LiBe⁶⁺ at a bond length of 3, lowest δ state: a short moment bootstrap, with its complete proof

An electron moves around two fixed nuclei on the z axis: A, of charge 4, at z = −1.5, and B, of charge 3, at z = 1.5. Its distances are a from A and b from B. E is the lowest level with angular momentum 2 about the z axis. In atomic units, without the constant Coulomb energy between A and B,
  H = −∇²/2 + V, with V = −4/a − 3/b.
A large variational calculation gives a computed E, which guides the searches but is not used in the proofs. The task is to bound E from both sides without a basis set, by a proof that can be checked by hand.

Use the prolate spheroidal coordinates λ = (a + b)/3 and μ = (a − b)/3, and let p = λ² − μ², so that λ ≥ 1, −1 ≤ μ ≤ 1 and V = 2μ/(3p) − 14λ/(3p). The lowest state is unique and has no nodes beyond those that its symmetry forces, so it is χ times a function of λ and μ, where χ = (x + iy)². As ∇²χ = 0, ∇²(χf) = χΔf, where Δf = ∇²f + 2∇χ·∇f/χ. Then
  |∇λ|² = 4(λ² − 1)/(9p), |∇μ|² = 4(1 − μ²)/(9p), ∇λ·∇μ = 0, Δλ = 8λ/(3p), Δμ = −8μ/(3p).

Let ψ be the lowest state, ⟨X⟩ the mean of X with weight |ψ|², and g = ∇ ln(ψ/χ). For any function f, ⟨f(H − E)⟩ = 0, which after integrating by parts reads
  ⟨f|g|²/2 + f(V − E) − Δf/4⟩ = 0.
For any vector field Y, integrating by parts gives
  ⟨Y·g + div Y/2⟩ = 0,
where div includes the weight |χ|², so that div(h∇v) = ∇h·∇v + hΔv. Here Y and ∇f must stay bounded near the charges, have no jumps, and grow at most like a power, so that no boundary term is left. The bootstrap keeps a few of these identities, forgets that they come from a wave function, and allows any probability distribution of the configuration and of g that satisfies them. The bound is the lowest energy of any allowed distribution. An identity that this distribution already satisfies can't improve it alone. One that it violates may not either, if other distributions tie with it. To prove a bound, add the identities with multipliers, so that f and Y become sums. Completing the square in g gives
  ⟨f(V − E) − Δf/4 + div Y/2 − |Y|²/(2f)⟩ ≤ 0, provided that f ≥ 0.
So if the function in these brackets is nowhere negative with E₀ in place of E, then (E − E₀)⟨f⟩ ≥ 0, and E ≥ E₀. “Proved” means that this was verified rigorously for all configurations by Bernstein subdivision. Proved bounds are rounded outwards, the window comes from the printed bounds, and its percentage is rounded up. Limits are for ε → 0⁺, and a vanishing probability can still add to a mean that is large there. The distributions are rounded, so they meet even the kept identities only to within about 3% of their terms.

Each round scans a list of 18 simple identities for single additions, taking each f with its matching Y. It also looks for groups, by adding all the identities up to some degree and, if they gain, dropping the least useful in turn. It sets aside additions that gain too little, are numerically doubtful, or would bring more than 6 new identities or 10 in all. Of the rest it keeps the one with the largest estimate of ln(old gap/new gap)/(n + 1), even if another has a better bound. Here n is the number of identities added, and the gap is to the computed E. Any other additions shown are picked afterwards, and only if their bounds are worse and don't nearly tie. The tests on the distributions also come afterwards, and play no part in the choice.

Start with (1) and (2):
  (1) f = 1: ⟨|g|²⟩/2 + 2⟨μ/p⟩/3 − 14⟨λ/p⟩/3 − E = 0.
  (2) Y = ∇λ: ⟨∇λ·g⟩ + 4⟨λ/p⟩/3 = 0.
With f = 1 and Y = 4∇λ, E ≥ −3.56 is proved.
The allowed distribution with the lowest energy is about this one (computed), which no wave function has:
  probability 1 at λ = 1/ε + 1, μ = 0 (far away, in the midplane), with g = −4∇λ
  probability 2.7ε at λ = 1, μ = ε − 1 (at A), with g = −4∇λ

Round 1. Some of the candidate identities, tested on this distribution with E = −3.56:
  (3) Y = μ∇μ: ⟨μ∇μ·g⟩ + 2⟨1/p⟩/9 − 14⟨μ²/p⟩/9 = 0.
    Here the left side is 0 + 0.30 − 2.10 ≈ −1.80.
  (4) f = λ: ⟨λ|g|²⟩/2 − 2⟨λ/p⟩/3 − 14⟨λ²/p⟩/3 + 2⟨λμ/p⟩/3 − E⟨λ⟩ = 0.
    Here the left side tends to +∞.
  (5) Y = λ∇λ: ⟨λ∇λ·g⟩ + 14⟨λ²/p⟩/9 − 2⟨1/p⟩/9 = 0.
    Here the left side tends to −∞.
  (6) Y = μ²∇μ: ⟨μ²∇μ·g⟩ + 4⟨μ/p⟩/9 − 16⟨μ³/p⟩/9 = 0.
    Here the left side is 0 − 0.60 + 2.40 ≈ 1.80.
  (7) f = μ: ⟨μ|g|²⟩/2 + 2⟨μ/p⟩/3 − 14⟨λμ/p⟩/3 + 2⟨μ²/p⟩/3 − E⟨μ⟩ = 0.
    Here the left side is 0 − 0.90 + 6.30 + 0.90 + 0 ≈ 6.30.
  (8) Y = μ∇λ: ⟨μ∇λ·g⟩ + 4⟨λμ/p⟩/3 = 0.
    Here the left side is 0 − 1.80 ≈ −1.80.
Adding identities to those kept so far would give (computed):
  (3): E ≥ −1.91
  (4) and (5): E ≥ −3.30
  (6): E ≥ −2.72
  (7) and (8): E ≥ −3.22
Keep (3). With f = 1 and Y = 2.7∇λ − 2μ∇μ, E ≥ −1.913 is proved.
The allowed distribution with the lowest energy is about this one (computed), which no wave function has:
  probability 1 at λ = 1.71, μ = −0.5 (1.8 from A), with g = −2.7∇λ − ∇μ

Round 2. Some of the candidate identities, tested on this distribution with E = −1.913:
  (9) Y = ∇μ: ⟨∇μ·g⟩ − 4⟨μ/p⟩/3 = 0.
    Here the left side is −0.125 + 0.249 ≈ 0.124.
  (8) as above.
    Here the left side is 0.432 − 0.426 ≈ 0.006.
Adding identities to those kept so far would give (computed):
  (9): E ≥ −1.835
  (8): no gain (meaning under about 1% of what is left to gain)
Keep (9). With f = 1 and Y = 2.6∇λ + (0.66 − 1.22μ)∇μ, E ≥ −1.836 is proved.
The allowed distribution with the lowest energy is about this one (computed), which no wave function has:
  probability 0.931 at λ = 1.74, μ = −0.42 (2.0 from A), with g = −2.6∇λ − 1.17∇μ
  probability 0.069 at λ = 1.73, μ = 0.97 (1.1 from B), with g = −2.6∇λ + 0.52∇μ

Round 3. Some of the candidate identities, tested on this distribution with E = −1.836:
  (8) as above.
    Here the left side is 0.246 − 0.243 ≈ 0.003.
  (7) as above.
    Here the left side is −0.354 − 0.070 + 0.850 + 0.059 − 0.595 ≈ −0.110.
  (6) as above.
    Here the left side is −0.0242 − 0.0465 − 0.0116 ≈ −0.0823.
Adding identities to those kept so far would give (computed):
  (8): no gain
  (7) and (8): E ≥ −1.823
  (6): E ≥ −1.820
Keep (6). The optimum is near f = 1 and Y = 2.57∇λ + (0.675 − 1.23μ − 0.32μ²)∇μ.
The search goes on, and adds identities in two more rounds. A short proof is then sought for each round in turn, from the last back, and this is the latest round that gives one. The best bound proved along the way, by Bernstein subdivision, is E ≥ −1.8024, with f = 1 − 0.066λ + 0.016λ² and Y = (2.2095 + 0.1λ + 0.002μ)∇λ + (0.6475 − 0.01λ − 1.136μ − 0.29μ²)∇μ.

For a short proof, settle for E₀ = −1.823. Try larger and larger scales for the multipliers, rounding them to whole numbers one at a time and optimizing the rest again. The shortest proof found has f = 25 and Y = 64∇λ + (17 − 31μ − 8μ²)∇μ. Then
  Δf = 0
  div Y = −4(31 − 384λ + 118μ − 217μ² − 64μ³)/(9p)
  |Y|² = 16384(λ² − 1)/(9p) + 4(1 − μ²)(17 − 31μ − 8μ²)²/(9p)
  U = f(V − E₀) − Δf/4 + div Y/2 = (16407p − 80(31 + 141λ + 43μ − 217μ² − 64μ³))/(360p)
No term of f is negative, so it remains to show that 2fU ≥ |Y|². Multiply by D = 180(λ² − μ²), which is positive:
  2DU = −2480 − 11280λ − 3440μ + 16407λ² + 953μ² + 5120μ³
  D|Y|² = −304560 − 84320μ + 327680λ² + 32000μ² + 124000μ³ − 50000μ⁴ − 39680μ⁵ − 5120μ⁶
  N = D(2fU − |Y|²) = 242560 − 282000λ − 1680μ + 82495λ² − 8175μ² + 4000μ³ + 50000μ⁴ + 39680μ⁵ + 5120μ⁶
Put λ = 1 + w and μ = 2v − 1, with 0 ≤ v ≤ 1 and w ≥ 0. Then
  N = 48000 − 11300v − 117010w − 160700v² + 82495w² + 787200v³ − 1145600v⁴ + 286720v⁵ + 327680v⁶
    Its terms come closest to cancelling near v = 0.65, w = 0.71, so try simple squares, including some that are small there, and choose among them by linear programming:
    = 5(1 − v)(2 − 7v + 6v²)²(324 + 2027v) + 40v³(111 + 1900v)(2 − 3v)² + 1510(5 − 7w)² + 1885(2 − 3w)²/2 + 45w²/2 + 145v³ + 475v⁴ + 880v⁵ + 8540v⁶
In the final forms, every term is a product of squares and of factors that are nonnegative in the allowed ranges, so N ≥ 0 everywhere, and E ≥ −1.823.

For an upper bound, try ψ = χP exp(−S), with S = αλ and P a polynomial. With the parameters optimized (computed), a constant polynomial gives −1.7598.
For one more term in it, 10 candidates are tried. The best, and a few of those that do clearly worse, would give:
  μ²: −1.7709
  μ: −1.7809
  λμ²: −1.7700
Keep μ.
The other nine are tried for the next term, and are listed in the same way:
  λ²: −1.7810
  λμ²: −1.7962
  λ³: −1.7811
  μ²: −1.7975
  λ²μ²: −1.7921
Keep μ².

Take S = 13λ/5 and P = 4 − 3μ + 4μ². By the variational principle E ≤ ⟨WP² + |∇P|²/2⟩/⟨P²⟩, where ⟨X⟩ is now the mean of X with weight |χ|² exp(−2S). Here
  W = V + ΔS/2 − |∇S|²/2 = 2(169 − 135λ + 75μ − 169λ²)/(225p)
  P² = 16 − 24μ + 41μ² − 24μ³ + 16μ⁴
  |∇P|²/2 = 2(9 − 48μ + 55μ² + 48μ³ − 64μ⁴)/(9p)
The volume element times |χ|² is proportional to (1 − μ²)²(λ² − 1)²(λ² − μ²), with μ from −1 to 1 and λ from 1 to ∞. Every integrand is then a polynomial times exp(−kλ), and the integrals Aₙ of λⁿ exp(−kλ) obey Aₙ = A₀ + nAₙ₋₁/k.
With the exact means, ⟨P²⟩ ≈ 22.1326 and ⟨WP² + |∇P|²/2⟩ ≈ −39.7763, which proves E ≤ −1.7971.

Together, −1.823 ≤ E ≤ −1.7971, a window of 0.0259. The continuum for this symmetry starts at 0, so the state is bound, and the window is at most 1.5% of its binding energy.